Magnetization steps of spins 1/2 on an elongated pentagonal bipyramid

All 12 sites have spin s = 1/2. H = Σ J Sᵢ·Sⱼ over 25 bonds:
J = 1 on the path 1–2–…–5, the path 6–7–…–10, 1–5, 1–6, 1–11, 2–7, 2–11, 3–8, 3–11, 4–9, 4–11, 5–10, 5–11, 6–10, 6–12, 7–12, 8–12, 9–12, 10–12
Bound the lowest energy E(S) of each total spin. With M the total Sᶻ, which M are provably the ground state's in H − hM?

Bounds on E(S) are rounded outwards (lower ones down, upper ones up), and the largest ε is rounded up. Gaps, steps and percentages come from the printed numbers.

The polarized state has E(6) = 25×0.25 = 6.25. A magnon Σ uᵢS⁻ᵢ lowers this by ε if εuᵢ = Σⱼ J sⱼ(uᵢ − uⱼ). Here Σⱼ J sⱼ is 2 on {1…10} and 2.5 on {11,12}, which leads to ε(ε − 3)(ε² − 4ε + 5/2)(ε² − (7/2)ε + 11/4)²(ε² − (11/2)ε + 29/4)² = 0. The largest ε is the top root of ε² − (11/2)ε + 29/4, just under 3.3091 (2-fold). Magnons are bosons whose hard cores and SᶻSᶻ repulsion (J > 0) only raise the energy, so E(6 − k) ≥ 6.25 − 3.3091k, and ε is the saturation field.

For S = 2, split H − (5/3)M into solvable pieces and their symmetry images, whose minima add up to a lower bound. S(A) sums the spins on the sites A, and a ⊗ b → c gives the sizes of two spins and of their sum. M′ is a piece's own M:
  (1/4) S(1,2,11)² − (1/3)M′ is least at spin 1/2: (1/4)×(3/4) − (1/3)×(1/2) = 1/48 [10 images]
  (1/2) S(1,7)·S(2,6) − (1/2)M′ is least at 1 ⊗ 1 → 0: (1/2)×(−2) − (1/2)×0 = −1; likewise S(1,10)·S(5,6), S(2,8)·S(3,7), S(3,9)·S(4,8) and S(4,10)·S(5,9)
Bonds in several pieces get their full J: 2×1/2 = 1 on 1–2, 1–6, 1–11 (and bonds equivalent by symmetry). The pieces' fields total 2×1/2 + 2×1/3 = 5/3 on 1…10; 5×1/3 = 5/3 on 11, 12. Subtract the squares' s(s+1) terms, 45/8. The sum is 10×1/48 − 5×1 − 45/8 = −125/12, so at M = S, E(S) ≥ −125/12 + (5/3)S.

A moment bound minimizes ⟨H⟩ requiring only ⟨O†O⟩ ≥ 0 for spin polynomials O of a given degree (at degree 3, scalars and vectors on connected sites), and that S² acts as S(S+1) in the moments used. From degree 2 it also uses two facts about a sector's lowest state: ⟨[H, Sᵢ·Sⱼ×Sₖ]⟩ = 0, and ⟨[O, [H, O]]⟩ ≥ 0 for O = Σ c Sᵢ·Sⱼ. At S = 2 the sizes are 8 (<0.1 s), 107 (0.1 s) and 612 (0.6 s) moments. Certified bounds on E(S), with the pieces retuned for each S:
S | multiplets | magnons ≥ | pieces ≥ | degree 1 ≥ | degree 2 ≥ | degree 3 ≥ | trial ≤
5 | 11 | 2.940 | 2.559 | −2.654 | 2.796 | 2.940 | 2.941
4 | 54 | −0.369 | −1.131 | −5.388 | −0.368 | −0.187 | −0.021
3 | 154 | −3.678 | −4.584 | −7.574 | −2.939 | −2.783 | −2.594
2 | 275 | −6.987 | −7.084 | −9.215 | −4.841 | −4.698 | −4.434
1 | 297 | −10.296 | −8.750 | −10.308 | −6.085 | −5.956 | −5.888
0 | 132 | −13.605 | −8.750 | −10.855 | −6.633 | −6.490 | −6.481

Relative to the spectrum's width, about 6.25 + 6.481 = 12.731, the worst gaps to the trial energies are 56% for magnons (at S = 0), 22% for pieces (at S = 1), 44% for degree 1 (at S = 5), 3.2% for degree 2 (at S = 2) and 2.1% for degree 3 (at S = 2).

M = S is lowest wherever its trial energy − hS is below the lower bound − hS′ of every other spin S′. That proves these steps below saturation:
  M = 0 between h = 0 and −5.956 + 6.481 = 0.525
  M = 1 between h = −5.888 + 6.49 = 0.602 and −4.698 + 5.888 = 1.19
  M = 2 between h = −4.434 + 5.956 = 1.522 and −2.783 + 4.434 = 1.651
  M = 3 between h = −2.594 + 4.698 = 2.104 and −0.187 + 2.594 = 2.407
  M = 4 between h = −0.021 + 2.783 = 2.762 and 2.94 + 0.021 = 2.961
  M = 5 between h = 2.941 + 0.187 = 3.128 and 6.25 − 2.941 = 3.309
The widest of these, at 1/6 of the full M, spans 18% of the saturation field.